Quantum Max Cut on a graph with 13 vertices and 21 edges

On 13 qubits, hᵢⱼ = (1 − SWAPᵢⱼ)/2 projects on a singlet. Bound the top eigenvalue λ of Σ hᵢⱼ over the 21 edges 1–2, 1–5, 1–9, 2–3, 2–7, 3–4, 3–13, 4–5, 4–8, 5–6, 6–7, 6–11, 7–8, 8–9, 9–10, 10–11, 10–12, 10–13, 11–12, 11–13, 12–13.

Bounds are rounded outwards (lower ones down, upper ones up). Percentages come from the printed bounds, and the share of λ that the matching achieves is rounded down.

Any state's score bounds λ from below. A maximum cut, {1,2,4,6,8,10,13} | {3,5,7,9,11,12}, misses 1–2, 4–8, 10–13, 11–12, and scores 17/2 as a product state. Singlets on the matching 1–9, 2–7, 3–13, 4–8, 6–11, 10–12 leave 1/4 on the other edges, and score 6 + 15/4 = 9.75.

From above, a star of d edges has Σh ≤ (d+1)/2, so the positive parts of 2⟨h⟩ − 1 form a fractional matching. Its dual, yᵢ + yⱼ ≥ 1 with y = 1/2 on every vertex, gives λ ≤ (21 + 6.5)/2 = 13.75.

Squares of Hermitian operators are nonnegative, and expand by h² = h and {hᵢⱼ, hᵢₖ} = (hᵢⱼ + hᵢₖ − hⱼₖ)/2. Images are under the 12 symmetries generated by (2 5)(3 6)(4 7)(11 13) and (1 2 7 8 4 5)(3 6 9)(10 13 11).
  (2 − (h₁,₂ + h₁,₅ + h₁,₉))² = 4 − 2(h₁,₂ + h₁,₅ + h₁,₉) − 0.5(h₂,₅ + h₂,₉ + h₅,₉), weight 23, 6 images
  (7 − 3(h₁,₉ + h₈,₉) − 4h₉,₁₀)² = 49 − 22.5(h₁,₉ + h₈,₉) − 28h₉,₁₀ − 4.5h₁,₈ − 6(h₁,₁₀ + h₈,₁₀), weight 2, 3 images
  (7 − 3(h₃,₁₃ + h₁₀,₁₃ + h₁₁,₁₃) − 4h₁₂,₁₃)² = 49 − 18(h₃,₁₃ + h₁₀,₁₃ + h₁₁,₁₃) − 22h₁₂,₁₃ − 4.5(h₃,₁₀ + h₃,₁₁ + h₁₀,₁₁) − 6(h₃,₁₂ + h₁₀,₁₂ + h₁₁,₁₂), weight 2, 3 images
  (3 − 2(h₁₀,₁₁ + h₁₀,₁₂ + h₁₁,₁₂))² = 9 − 6(h₁₀,₁₁ + h₁₀,₁₂ + h₁₁,₁₂), weight 2, 3 images
The weighted sum is ≥ 0, with constant 6×23×4 + 3×2×49 + 3×2×49 + 3×2×9 = 1194. Dropping non-edges, each coefficient of −h should reach 92:
  1–2, 1–5, 2–7, 4–5, 4–8, 7–8: 2×23×2 = 92
  1–9, 2–3, 3–4, 5–6, 6–7, 8–9: 23×2 + 2×22.5 = 91, short by 1 each
  3–13, 6–11, 9–10: 2×28 + 2×18 = 92
  10–11, 10–13, 11–13: 2×4.5 + 2×2×18 + 2×6 = 93
  10–12, 11–12, 12–13: 4×2×6 + 2×22 = 92
Since h ≤ 1, λ ≤ (1194 + 6)/92 < 13.0435.

Diagonalization certifies 11.2868 ≤ λ ≤ 11.2869. Measured from the lower end, the stars are 22% off and these squares 16%. At level k of a hierarchy, a semidefinite program finds the best sum of squares of degree-k polynomials in Paulis or swaps:
  Pauli level 1 (14 moments): λ ≤ 15.6863, 39% off
  swap level 1 (237 moments, 0.1 s): λ ≤ 12.0771, 7.0% off
  Pauli level 2 (237 moments, 0.2 s): λ ≤ 11.7293, 3.9% off
  swap level 1 plus products of two edges (1003 moments, 2 s): λ ≤ 11.3851, 0.87% off

Uncertified ⟨h⟩ at swap level 1 (in brackets, the top eigenstate), for one edge of each symmetry class: 0.62 (0.51) on 1–2, 0.60 (0.61) on 1–9, 0.67 (0.64) on 3–13, 0.38 (0.41) on 10–11, 0.53 (0.48) on 10–12. The relaxation puts 24.340 on the 78 pairs within {1…13}, where a total spin ≥ 1/2 allows (13 − 1)(13 + 3)/8 = 24. That constraint alone gives 11.9837, closing 12% of the gap.

Total spin 13/2 scores 0. For each lower total spin S, the top eigenvalue, and its bound from swap level 1 with ⟨hS²⟩ = S(S+1)⟨h⟩ imposed:
  S = 11/2, irrep [12,1], dimension 13 − 1 = 12: x/2 ≈ 2.838, where x³ − 12x² + 44x − 46 = 0; bound 3.061
  S = 9/2, irrep [11,2], dimension 78 − 13 = 65: 5.383; bound 5.960
  S = 7/2, irrep [10,3], dimension 286 − 78 = 208: 7.756; bound 8.304
  S = 5/2, irrep [9,4], dimension 715 − 286 = 429: 9.486; bound 10.044
  S = 3/2, irrep [8,5], dimension 1287 − 715 = 572: 10.731; bound 11.273
  S = 1/2, irrep [7,6], dimension 1716 − 1287 = 429: 11.287; bound 11.984
Only S = 1/2 has a bound reaching λ.

By the printed squares alone, the matching achieves 9.75/13.0435 ≥ 74.7% of λ.